A copper complex with 9 nuclei, in a field

An electron spin 1/2 has H = 50 Sᶻ + Σ A S·I (model values, MHz) with 1 × ⁶³Cu (I = 3/2, A = 12), 4 × ³¹P (I = 1/2, A = 4) and 4 × ³¹P (I = 1/2, A = −10). Bound the lowest energy E at M = Sᶻ + Σ Iᶻ = −4, 0 and 3.

Bounds are rounded outwards (lower ones down, upper ones up), and the pieces' minima and the coefficients in Hψ/ψ are rounded down. Gains and percentages come from the printed bounds.

A star of bonds has no sign problem, so by Perron–Frobenius each group's total spin K is maximal in the lowest state, K = (3/2, 2, 2). Give each a piece A S·K + βSᶻ − μm, with m = Sᶻ + Kᶻ. These sum to H − μM if Σβ = 50 + 2μ, and then E ≥ μM + the sum of their minima. Their lower Breit–Rabi levels are −A/4 − μm − ½√(A²(K+½)² + 2Aβm + β²), or AK/2 ± β/2 − μm in the stretched states m = ±(K+½). With μ = 0, β = (37, 13, 0) gives E ≥ −29.613 − 11.308 − 10.000 = −50.921 at every M.

Barta's bound is E ≥ min Hψ/ψ for any ψ > 0, with the off-diagonal elements made negative. View a group as 2K qubits with n up, and take ψ = Π zⁿ. To the diagonal energy, flip-flops add −Σ|A|z(2K − n)/2 with the electron up, and −Σ|A|n/(2z) with it down.

M = −4. The basis state Sᶻ = −1/2, Kᶻ = (1/2, −2, −2) gives E ≤ −(50 + 12×1/2 − 4×2 + 10×2)/2 = −34. With μ = −6 the minima are:
  A = 12, β = 48.9, at m = 0: −3 − ½√(24² + 48.9²) ≥ −30.237
  A = 4, β = 6, at m = −5/2 (stretched): 4 − 3 − 15 ≥ −14.000
  A = −10, β = −16.9, at m = −5/2 (stretched): −10 + 8.45 − 15 ≥ −16.550
So E ≥ −30.237 − 14.000 − 16.550 + 24 = −36.787. With z = (2.6, 0.32, 0.38), Hψ/ψ is at least:
  electron up, Σn = 1: −34.96 + 21.6n₁ + 2.64n₂ − 3.1n₃, least at (0, 0, 1): −38.06
  electron down, Σn = 2: −22 − 8.308n₁ − 8.25n₂ − 8.158n₃, least at (2, 0, 0): −38.616
So E ≥ −38.616 by Barta. Diagonalizing 9 states certifies [−36.7458, −36.7457], with ⟨Kᶻ⟩ ≈ (0.37, −1.96, −1.96).

M = 0. The basis state Sᶻ = −1/2, Kᶻ = (3/2, 1, −2) gives E ≤ −(50 + 12×3/2 + 4×1 + 10×2)/2 = −46. With μ = −1.8 the minima are:
  A = 12, β = 33, at m = 1: −3 + 1.8 − ½√(24² + 792 + 33²) ≥ −25.985
  A = 4, β = 20.4, at m = 1/2: −1 + 0.9 − ½√(10² + 81.6 + 20.4²) ≥ −12.325
  A = −10, β = −7, at m = −5/2 (stretched): −10 + 3.5 − 4.5 ≥ −11.000
So E ≥ −25.985 − 12.325 − 11.000 = −49.31. With z = (2.5, 2.5, 1), Hψ/ψ is at least:
  electron up, Σn = 5: −63 + 21n₁ + 7n₂, least at (0, 1, 4): −56
  electron down, Σn = 6: −22 − 8.4n₁ − 2.8n₂, least at (3, 3, 0): −55.6
So E ≥ −56 by Barta. Diagonalizing 32 states certifies [−47.7915, −47.7914], with ⟨Kᶻ⟩ ≈ (1.44, 1.00, −1.97).

M = 3. The basis state Sᶻ = −1/2, Kᶻ = (3/2, 2, 0) gives E ≤ −(50 + 12×3/2 + 4×2)/2 = −38. With μ = 4 the minima are:
  A = 12, β = 19, at m = 1: −3 − 4 − ½√(24² + 456 + 19²) ≥ −25.662
  A = 4, β = 6, at m = 3/2: −1 − 6 − ½√(10² + 72 + 6²) ≥ −14.212
  A = −10, β = 33, at m = −1/2: 2.5 + 2 − ½√(25² + 330 + 33²) ≥ −18.106
So E ≥ −25.662 − 14.212 − 18.106 + 12 = −45.98. With z = (3.1, 11, 5.9), Hψ/ψ is at least:
  electron up, Σn = 8: −239.8 + 24.6n₁ + 24n₂ + 24.5n₃, least at (0, 4, 4): −45.8
  electron down, Σn = 9: −22 − 7.936n₁ − 2.182n₂ + 4.152n₃, least at (3, 4, 2): −46.232
So E ≥ −46.232 by Barta. Diagonalizing 16 states certifies [−41.8161, −41.8160], with ⟨Kᶻ⟩ ≈ (1.44, 1.98, 0.02).

Each bound's distance from the upper end of E's enclosure, relative to that end's gain below the basis state. The last two bounds optimize a log ψ that is quadratic in the n's:
M | gain | pieces | Barta | quadratic, lower | quadratic, upper
−4 | 2.7457 | 1.5% | 68% | −36.7458 (<0.01%) | −36.7457 (<0.01%)
0 | 1.7914 | 85% | 458% | −48.21 (23%) | −47.7854 (0.33%)
3 | 3.816 | 109% | 116% | −42.17 (9.3%) | −41.8118 (0.11%)